²⁴O in the d5/2–s1/2–d3/2 shell model with a Gaussian force

²⁴O is modelled as eight neutrons outside an inert ¹⁶O core, in the finite basis of the orbits 0d5/2, 1s1/2 and 0d3/2 at ε = 0, 0.9 and 5.1 MeV. They interact only through the force v exp(−r₁₂²/(0.8 b)²), for oscillator orbitals of length b, with v = −40 MeV in spin singlets and 0 MeV in triplets. Bound the ground-state energy E, the lowest of 81 levels.

Bounds are rounded outwards (lower ones down, upper ones up). Gaps come from the printed numbers, and each set of other percentages is rounded to sum to 100%, counting any unlisted rest.

Diagonal elements of the interaction V, in MeV:
d5/2–d5/2, J = 0, 2, 4: −2.34, −0.71, −0.37
d5/2–s1/2, J = 2, 3: −1.04, 0
d5/2–d3/2, J = 1…4: 0, −0.36, 0, −1.49
s1/2–s1/2, J = 0: −2.06
s1/2–d3/2, J = 1, 2: 0, −0.69
d3/2–d3/2, J = 0, 2: −1.56, −0.41
Between J = 0 pairs in d5/2, s1/2, d3/2, V ≈ [−2.34, −0.76, −1.91; −0.76, −2.06, −0.62; −1.91, −0.62, −1.56].

Average over all determinants of (d5/2)⁶ (s1/2)². Pair counts times means of the unrounded V are 15·(−0.6165) for d5/2–d5/2, 12·(−0.4339) for d5/2–s1/2 and 1·(−2.0580) for s1/2–s1/2. With Σε = 1.8, this centroid gives E ≤ −14.71.

H is the sum over 28 pairs of V + (ε₁ + ε₂)/7, whose lowest eigenvalues are at least −3.879 (J = 0), −2.170 (J = 2), −1.363 (J = 0) and −1.342 (J = 4). So E ≥ 28·(−3.879) ≥ −108.62. By Yang's bound one pair state holds at most 8·6/(2·12) = 2 pairs, so filling the multiplets gives E ≥ 2·(−3.879) + 10·(−2.170) + 2·(−1.363) + 14·(−1.342) ≥ −50.98.

Minimizing ⟨H⟩ over two-body density matrices that obey necessary conditions gives a lower bound. Coupled to good angular momentum, the matrix has 30 entries. D, Q and G require ⟨O†O⟩ ≥ 0 for O = aa, a†a† and a†a, and T1 and T2 require ⟨O†O + OO†⟩ ≥ 0 for a†a†a† and a†a†a, in blocks labelled by the rank of O. Where a row's optimum clearly violates a block not yet imposed, one is named.
conditions | blocks, largest size | E ≥ | gap | violated eigenvalue | time
D | 5, 5 | −108.5986 | 2157% | G(1): −4.9 | 10 ms
DQ | 10, 5 | −26.6023 | 259% | G(1): −1.0 | 20 ms
DG | 11, 8 | −15.5247 | 2.9% | Q(0): −0.035 | 50 ms
DQG | 16, 8 | −15.4404 | 0.90% | T2(1/2): −0.0050 | 40 ms
+T1 | 22, 10 | −15.4401 | 0.90% | T2(1/2): −0.0051 | 70 ms
+T2 | 29, 32 | −15.4038 | 0.056% | – | 0.2 s
From above, Hartree–Fock (40 ms) gives −14.7124, seniority 0 (5 states, 2 ms) gives −15.2869 and diagonalization (81 states, 8 ms) gives −15.4014. So −15.4038 ≤ E ≤ −15.4014 MeV, with the lower bound from the +T2 row, whose own certificate isn't printed. Gaps to that upper bound are shares of 4.32 MeV, the depth of V's lowest eigenvalue.

In the trial state, the DQG certificate's squares make up its gap of 0.0390 MeV (G 58%, Q 40%, D 2%). Of its 6 G blocks, these matter most. Listed, from unrounded values, are the lowest eigenvalue at the DQ optimum, the MeV lost if the block is dropped, its squares' value in the trial state, and the main transitions in its leading square.
block | eigenvalue | loss | value | transitions
(1) | −1.00 | 1.2 | 0.01 | 58% d3/2→d5/2, 32% d5/2→d5/2, 6% s1/2→s1/2
(2) | −0.75 | 0.042 | 0.003 | 77% d3/2→d5/2, 20% d3/2→s1/2
(3) | −1.00 | 0.025 | 0.01 | 33% d5/2→d5/2, 27% d5/2→s1/2, 19% s1/2→d5/2

The orbits' occupations (uncertified), and the number of pairs in the fullest J = 0 state, with I the total spin:
optimum | d5/2 | s1/2 | d3/2 | pairs | ⟨I²⟩
DQ | 4.57 | 1.43 | 2.00 | 6.26 | −40.9
DQG | 5.86 | 1.97 | 0.18 | 1.11 | 0.0
+T1 | 5.86 | 1.97 | 0.18 | 1.11 | 0.0
+T2 | 5.87 | 1.97 | 0.16 | 1.09 | 0.0
Hartree–Fock | 6.00 | 2.00 | 0 | 1.00 | 0
seniority 0 | 5.87 | 1.97 | 0.16 | 1.11 | 0
diagonalization | 5.87 | 1.97 | 0.16 | 1.09 | 0

With ⟨H⟩ ≤ −15.4 added, the last rung proves that the lowest state has, on average, 5.84 to 5.90 nucleons in d5/2, 1.95 to 1.98 in s1/2 and 0.13 to 0.19 in d3/2. So d5/2 holds at least 0.10 fewer than the 6 of simple filling.